Heisenberg network of six spins with a uniform cavity mode

With Pauli matrices X, Y, Z, and no cut-off on the quanta, whose energy is the unit,
H = h + a†a + gV(a + a†), g = 0.3,
h = X₁ + X₂ + X₃ + X₄ + X₅ + X₆ + 0.25(X₁X₂ + Y₁Y₂ + Z₁Z₂ + X₁X₅ + Y₁Y₅ + Z₁Z₅ + X₂X₃ + Y₂Y₃ + Z₂Z₃ + X₂X₄ + Y₂Y₄ + Z₂Z₄ + X₂X₅ + Y₂Y₅ + Z₂Z₅ + X₂X₆ + Y₂Y₆ + Z₂Z₆ + X₃X₄ + Y₃Y₄ + Z₃Z₄ + X₄X₅ + Y₄Y₅ + Z₄Z₅ + X₄X₆ + Y₄Y₆ + Z₄Z₆ + X₅X₆ + Y₅Y₆ + Z₅Z₆),
V = Z₁ + Z₂ + Z₃ + Z₄ + Z₅ + Z₆.
Enclose the lowest energy E.

Bounds, which may include a small safety margin, are rounded outwards (lower ones down, upper ones up). Gaps come from the printed numbers.

h has the lowest level −4.500. With |A|² = A†A, dropping |a + gV|² leaves h − 0.09V² ≥ −4.919, where
V² = 6 + 2(Z₁Z₂ + Z₁Z₃ + Z₁Z₄ + Z₁Z₅ + Z₁Z₆ + Z₂Z₃ + Z₂Z₄ + Z₂Z₅ + Z₂Z₆ + Z₃Z₄ + Z₃Z₅ + Z₃Z₆ + Z₄Z₅ + Z₄Z₆ + Z₅Z₆).
The bound ignores the commutators
C = [h, V] = −2i(Y₁ + Y₂ + Y₃ + Y₄ + Y₅ + Y₆),
D = [V, C] = −4(X₁ + X₂ + X₃ + X₄ + X₅ + X₆),
C†C = 24 + 8(Y₁Y₂ + Y₁Y₃ + Y₁Y₄ + Y₁Y₅ + Y₁Y₆ + Y₂Y₃ + Y₂Y₄ + Y₂Y₅ + Y₂Y₆ + Y₃Y₄ + Y₃Y₅ + Y₃Y₆ + Y₄Y₅ + Y₄Y₆ + Y₅Y₆).

Eigenstates have ⟨[H, Va]⟩ = ⟨(C − V)a − gV²⟩ = 0. Adding cg times this and its adjoint turns the square into |a + g(1 − c)V − gcC|², and leaves h − g²[(1 + c²)V² − c(1 − c)D + c²C†C]. Its lowest level, a lower bound on E for any c, is at least −4.773 at c = 0.15, −4.753 at 0.2, −4.749 at 0.25, −4.759 at 0.3 and −4.825 at 0.4 (near the best of eleven values tried, 20 ms in all). For c = 0.25 the operator is
h − 0.095625V² + 0.016875D − 0.005625C†C = −0.70875 + 0.9325(X₁ + X₂ + X₃ + X₄ + X₅ + X₆) + 0.25(X₁X₂ + X₁X₅ + X₂X₃ + X₂X₄ + X₂X₅ + X₂X₆ + X₃X₄ + X₄X₅ + X₄X₆ + X₅X₆) + 0.205(Y₁Y₂ + Y₁Y₅ + Y₂Y₃ + Y₂Y₄ + Y₂Y₅ + Y₂Y₆ + Y₃Y₄ + Y₄Y₅ + Y₄Y₆ + Y₅Y₆) + 0.05875(Z₁Z₂ + Z₁Z₅ + Z₂Z₃ + Z₂Z₄ + Z₂Z₅ + Z₂Z₆ + Z₃Z₄ + Z₄Z₅ + Z₄Z₆ + Z₅Z₆) − 0.045(Y₁Y₃ + Y₁Y₄ + Y₁Y₆ + Y₃Y₅ + Y₃Y₆) − 0.19125(Z₁Z₃ + Z₁Z₄ + Z₁Z₆ + Z₃Z₅ + Z₃Z₆).

The adiabatic bound works with the coordinate q = (a + a†)/2 instead. The zero-point energy of an oscillator of frequency κ gives a†a ≥ (1 − κ²)q² − (1 − κ)/2, and what is left can be minimized at each q. The lowest level of h + 0.6qV is concave in q, so it lies above its chords, and its slope is at most 3.6 in size. At q = 0, ±0.4, …, ±2.4 it is at least −4.501, −4.614, −4.937, −5.429, −6.045, −6.873, −8.02. With κ = 0.6 the worst piece is −4.291 − 0.8075q + 0.64q² − 0.2, at q ≈ 0.631, so E ≥ −4.746. A finer and wider grid gives −4.728 at κ = 0.55, and a coherent state at q = 0 gives E ≤ −4.499.

Ritz gives −4.620 with 1 quantum, −4.6446 with 2 and −4.65138 with 4. From below, E ≥ x if every 64×64 pivot Fₙ = h + n − x − (n + 1)g²VFₙ₊₁⁻¹V is positive, where a completed square shows Fₙ ≥ n/2 for large n. With that and Ritz at 23 quanta, E is in [−4.6516139, −4.6516138] (0.1 s). Relative to the shift from h's level (≈ 0.152) the gaps are 176% (square), 64% (commutator) and 50% (adiabatic).

uncertified means | h | V² | D | C†C
lowest level at c = 0 | −4.43 | 5.43 | 15.72 | 11.40
at c = 0.25 | −4.44 | 5.36 | 15.74 | 11.57
Ritz state, with ⟨a†a⟩ ≈ 0.10 | −4.36 | 4.94 | 15.43 | 15.50

As g varies, with the lower bounds on the left:
g | square | commutator (c) | adiabatic (κ) | E | coherent state
0.075 | −4.523 | −4.513 (0.2) | −4.516 (0.97) | [−4.508, −4.507] | −4.499
0.15 | −4.594 | −4.553 (0.25) | −4.551 (0.9) | [−4.532, −4.531] | −4.499
0.225 | −4.720 | −4.627 (0.25) | −4.626 (0.75) | [−4.576, −4.575] | −4.499
0.3 | −4.919 | −4.749 (0.25) | −4.728 (0.55) | [−4.652, −4.651] | −4.499
0.45 | −6.380 | −6.228 (0.1) | −6.516 (0.05) | [−6.065, −6.064] | −6.023
0.6 | −11.305 | −11.242 (0.05) | −11.655 (0) | [−11.168, −11.167] | −11.154